Rydberg blockade on an 18-site fragment of the face-centred cubic lattice, at detuning Δ = 1

Among 18 atoms, the blockaded pairs are 1–5, 1–6, 1–9, 2–3, 2–6, 2–7, 3–6, 3–7, 3–11, 3–14, 3–15, 4–8, 4–12, 4–16, 5–8, 5–9, 5–13, 5–16, 6–9, 6–14, 7–15, 8–16, 10–13, 10–14, 10–18, 11–14, 11–15, 12–16, 12–17, 13–16, 13–17, 13–18, 14–18, 16–17. No such pair may be doubly excited. In units of half the Rabi frequency, H = −Σ σˣᵢ − Δk on the allowed configurations, where k counts excited atoms and Δ = 1. Bound the lowest energy E₀.

Bounds, including those on Hψ/ψ, ⟨k⟩ and the cliques' levels, are rounded outwards (lower ones down, upper ones up). Widths come from the printed bounds.

Keeping the blockade only inside the cliques {1,6,9}, {2,3,7}, {4,8}, {5,13,16}, {10,14,18}, {11,15}, {12,17} enlarges the space, which can only lower the energy. Each clique is then a superatom whose drive grows as √size, with lowest level −(1 + √(1 + 4×3))/2 > −2.303 and −(1 + √(1 + 4×2))/2 = −2, so E₀ ≥ −4×2.303 − 3×2 = −15.212.

Off-diagonal elements are ≤ 0, so E₀ ≥ min Hψ/ψ for any ψ > 0 (Barta). The N(k) configurations with k excitations leave at most F(k) atoms free to be excited. Take ψ = 0.85ᵏ. Then Hψ/ψ (last column) is lowest for an excited set that leaves the most free:
k | N | such a set | its free atoms | F | −k/0.85 − k − 0.85F ≥
0 | 1 | {} | {1…18} | 18 | −15.3
1 | 18 | {1} | {2,3,4,7,8,10…18} | 14 | −14.08
2 | 119 | {2,15} | {1,4,5,8,9,10,12,13,14,16,17,18} | 12 | −14.56
3 | 362 | {1,2,15} | {4,8,10,12,13,14,16,17,18} | 9 | −14.18
4 | 529 | {1,2,8,12} | {10,11,13,14,15,18} | 6 | −13.81
5 | 348 | {1,2,8,12,15} | {10,13,14,18} | 4 | −14.29
6 | 88 | {2,8,12,13,14,15} | {1,9} | 2 | −14.76
7 | 4 | {1,2,8,12,13,14,15} | {} | 0 | −15.24
So this ψ gives E₀ ≥ −15.30. From above, ψ = 0.85ᵏ weights the rows by N×0.7225ᵏ ≈ 1, 13.0, 62.1, 137, 144, 68.5, 12.5, 0.411. The unrounded weights give ⟨k⟩ ≥ 3.523, so E₀ ≤ −(1 + 2/0.85)⟨k⟩ ≤ −11.81.

Now let ψ be any function of k. Barta gives E₀ ≥ −14.25 if every ratio r(k) = ψ(k+1)/ψ(k) has F(k)r(k) ≤ 14.25 − k − k/r(k−1). Rounding each down:
  r(0) = 14.25/18 → 0.791
  r(1) = (14.25 − 1 − 1/0.791)/14 → 0.856
  r(2) = (14.25 − 2 − 2/0.856)/12 → 0.826
  r(3) = (14.25 − 3 − 3/0.826)/9 → 0.846
  r(4) = (14.25 − 4 − 4/0.846)/6 → 0.92
  r(5) = (14.25 − 5 − 5/0.92)/4 → 0.953
  r(6) = (14.25 − 6 − 6/0.953)/2 → 0.977
and finally 14.25 − 7 − 7/0.977 ≈ 0.085 ≥ 0. This is a tridiagonal eigenproblem with squared off-diagonals (k+1)F(k) = 18, 28, 36, 36, 30, 24, 14. Rayleigh's upper bound replaces F(k) by its mean (k+1)N(k+1)/N(k), giving 18, 2²×119/18 ≈ 26.4, 3²×362/119 ≈ 27.4, 4²×529/362 ≈ 23.4, 5²×348/529 ≈ 16.4, 6²×88/348 ≈ 9.10, 7²×4/88 ≈ 2.23.

Or each excited atom brings its own factor:
atoms | neighbours | factor | true occupation ≈
1, 9, 10, 18 | 1: {5,6,9} | 0.7 | 0.22
2, 8, 11, 17 | 2: {3,6,7} | 0.95 | 0.36
4, 7, 12, 15 | 4: {8,12,16} | 0.95 | 0.25
5, 6, 13, 14 | 5: {1,8,9,13,16} | 0.95 | 0.15
3, 16 | 3: {2,6,7,11,14,15} | 0.25 | 0.01
Of the 1469 configurations, none is worse than the first of these three:
  {1,3,10,16} excited, none free: −4 − 2/0.7 − 2/0.25 ≥ −14.858
  {1,2,8,12,13,14,15} excited, none free: −7 − 1/0.7 − 6/0.95 ≥ −14.745
  none excited, all free: −4×0.7 − 12×0.95 − 2×0.25 ≥ −14.700
So E₀ ≥ −14.858, against −15.30 with one factor.

Barta's and Rayleigh's bounds, each optimized separately, with parameters counted after symmetry and widths relative to the 5.3371 that driving provably gains below −7:
  ψ(k), from the two tridiagonal eigenvalues (7 parameters): [−14.2440, −11.8678], 45%
  a factor per excited atom (5 parameters): [−14.7314, −12.1684], 48%
  × a function of k (11 parameters): [−13.7429, −12.1821], 29%
  × a factor per free atom (16 parameters): [−12.7098, −12.3034], 7.6%
  × second-neighbour pair factors (22 parameters): [−12.5992, −12.3126], 5.4%
  eigenvector (all 1469 configurations): [−12.3372, −12.3371]

Eigenvectors also give E₀ ≥ −11.4008 at Δ = 0.75 and −13.382 at 1.25. By concavity in Δ, the ground state's ⟨k⟩ lies between 4(12.3371 − 11.4008) = 3.7452 and 4(13.382 − 12.3371) = 4.1796.